The transverse-field Ising model on a polyhedron of 14 triangles and 1 quadrilateral, at Γ = 0.5

With Pauli matrices on 10 sites, H = C − Γ Σ Xᵢ and C = Σ J ZᵢZⱼ over 23 bonds:
J = 1 on the path 1–2–…–10, 1–4, 1–9, 2–5, 2–7, 2–9, 3–5, 4–9, 4–10, 5–7, 5–10, 6–10, 7–9, 7–10, 8–10
Bound the lowest energy E₀.

Bounds are rounded outwards (lower ones down, upper ones up), and the values g(b) are rounded down before they are summed. Errors come from the printed bounds.

C is least, −9, in 14 configurations, such as {2,4,6,8} down, which frustrates 1–9, 3–5, 5–7, 5–10, 7–9, 7–10, 9–10. So −9 − 10×0.5 = −14 ≤ E₀ ≤ −9. Give each site half of its bonds' energy, of size at most ½Σ|J|. Xᵢ anticommutes with that, so E₀ ≥ −4×√(0.5² + 1.5²) − 2×√(0.5² + 2.5²) − 4×√(0.5² + 3²) ≥ −23.590. That ignores frustration. Sharing out only 0.1C, and bounding the rest by C's minimum, E₀ ≥ −0.9×9 − 4×√(0.5² + 0.15²) − 2×√(0.5² + 0.25²) − 4×√(0.5² + 0.3²) ≥ −13.639.

No off-diagonal element is positive, so E₀ ≥ min Hψ/ψ over configurations, for any ψ > 0 (Barta). Take ψ = r^(C/2) with r = 0.68. If flipping site i raises C by 2bᵢ, then Hψ/ψ = Σ g(bᵢ) with g(b) = −b/2 − 0.5×0.68ᵇ, which is at least −3.05 at b = 6, −2.573 at 5, −2.107 at 4, −1.658 at 3, −1.232 at 2, −0.84 at 1, −0.5 at 0, −0.236 at −1, −0.082 at −2, −0.091 at −3, −0.339 at −4, −0.939 at −5, −2.058 at −6. The worst configuration at each value of C:
C | configurations | down spins of the worst | Hψ/ψ
−9 | 14 | {2,4,6,8} | 2g(5) + 2g(3) + 2g(1) + 4g(0) ≥ −12.142
−7 | 60 | {2,4,6,7} | g(5) + g(3) + 2g(2) + 3g(1) + 2g(0) + g(−1) ≥ −10.451
−5 | 132 | {1,3,5,9} | 2g(4) + 2g(3) + 2g(1) + 2g(−1) + 2g(−2) ≥ −9.846
−3 | 188 | {2,4,6} | 2g(5) + g(3) + 2g(1) + g(0) + 3g(−2) + g(−3) ≥ −9.321
−1 | 176 | {1,3,7} | g(6) + 2g(3) + g(1) + 3g(−1) + 2g(−2) + g(−4) ≥ −8.417
1 | 136 | {2,6,8} | g(5) + 2g(3) + g(0) + 2g(−1) + 3g(−2) + g(−5) ≥ −8.046
3 | 128 | {2,4} | 2g(5) + 2g(1) + 2g(−2) + 2g(−3) + 2g(−4) ≥ −7.85
5 | 96 | {1,5} | g(6) + g(3) + 4g(−1) + g(−3) + 3g(−4) ≥ −6.76
7 | 32 | {2,6} | g(5) + g(3) + 2g(−1) + 2g(−2) + g(−3) + 2g(−4) + g(−5) ≥ −6.575
9 | 20 | {3,5} | g(4) + g(1) + 3g(−1) + 2g(−3) + 2g(−4) + g(−6) ≥ −6.573
11 | 28 | {1,3} | 2g(3) + 2g(−1) + 2g(−3) + 2g(−4) + 2g(−6) ≥ −8.764
13 | 4 | {2} | g(5) + 2g(−1) + 2g(−3) + 3g(−4) + g(−5) + g(−6) ≥ −7.241
17 | 8 | {1} | g(3) + 5g(−3) + g(−4) + 3g(−6) ≥ −8.626
23 | 2 | {} | 4g(−3) + 2g(−5) + 4g(−6) ≥ −10.474
So Barta's bound is E₀ ≥ −12.142.

The eigenvector certifies −10.71344 ≤ E₀ ≤ −10.71343. It has mean X ≈ 0.46, and weight ≈ 0.82 on the 14 minima of C. Optimized Barta and Rayleigh bounds, with sizes counted after symmetry, and errors from that upper end relative to the 1.71343 that it gains below −9:
  log ψ ∝ C (1 parameter): −12.119 (82%) and −10.257 (27%)
  a weight per bond (8 parameters): −11.445 (43%) and −10.489 (13%)
  + ZᵢZⱼ at distance 2 (18 parameters, 0.2 s): −10.941 (13%) and −10.675 (2.2%)
  + all ZᵢZⱼ (19 parameters): −10.924 (12%) and −10.678 (2.1%)
  + any function of each bᵢ (32 parameters, 0.3 s): −10.759 (2.7%) and −10.700 (0.78%)
Minimizing ⟨H⟩ subject only to ⟨O†O⟩ ≥ 0 needs no enumeration. It gives −11.814 (64%; 62 moments) with O spanned by 1 and single Paulis, −11.281 (33%; 157 moments) with bond ZZ too and −10.737 (1.4%; 1082 moments, 2 s) with all bond strings.

The two simple lower bounds at other fields, each retuned, with wC shared out among the sites and the rest bounded by C's minimum:
Γ | w | anticommutation ≥ | r | Barta ≥ | E₀ ≤
0.25 | 0.05 | −11.32 | 0.6 | −10.45 | −9.71
1 | 0.15 | −18.28 | 0.756 | −15.88 | −13.64
3 | 0.5 | −36.79 | 0.875 | −33.35 | −31.51
10 | 1 | −102.83 | 0.9543 | −101.30 | −100.52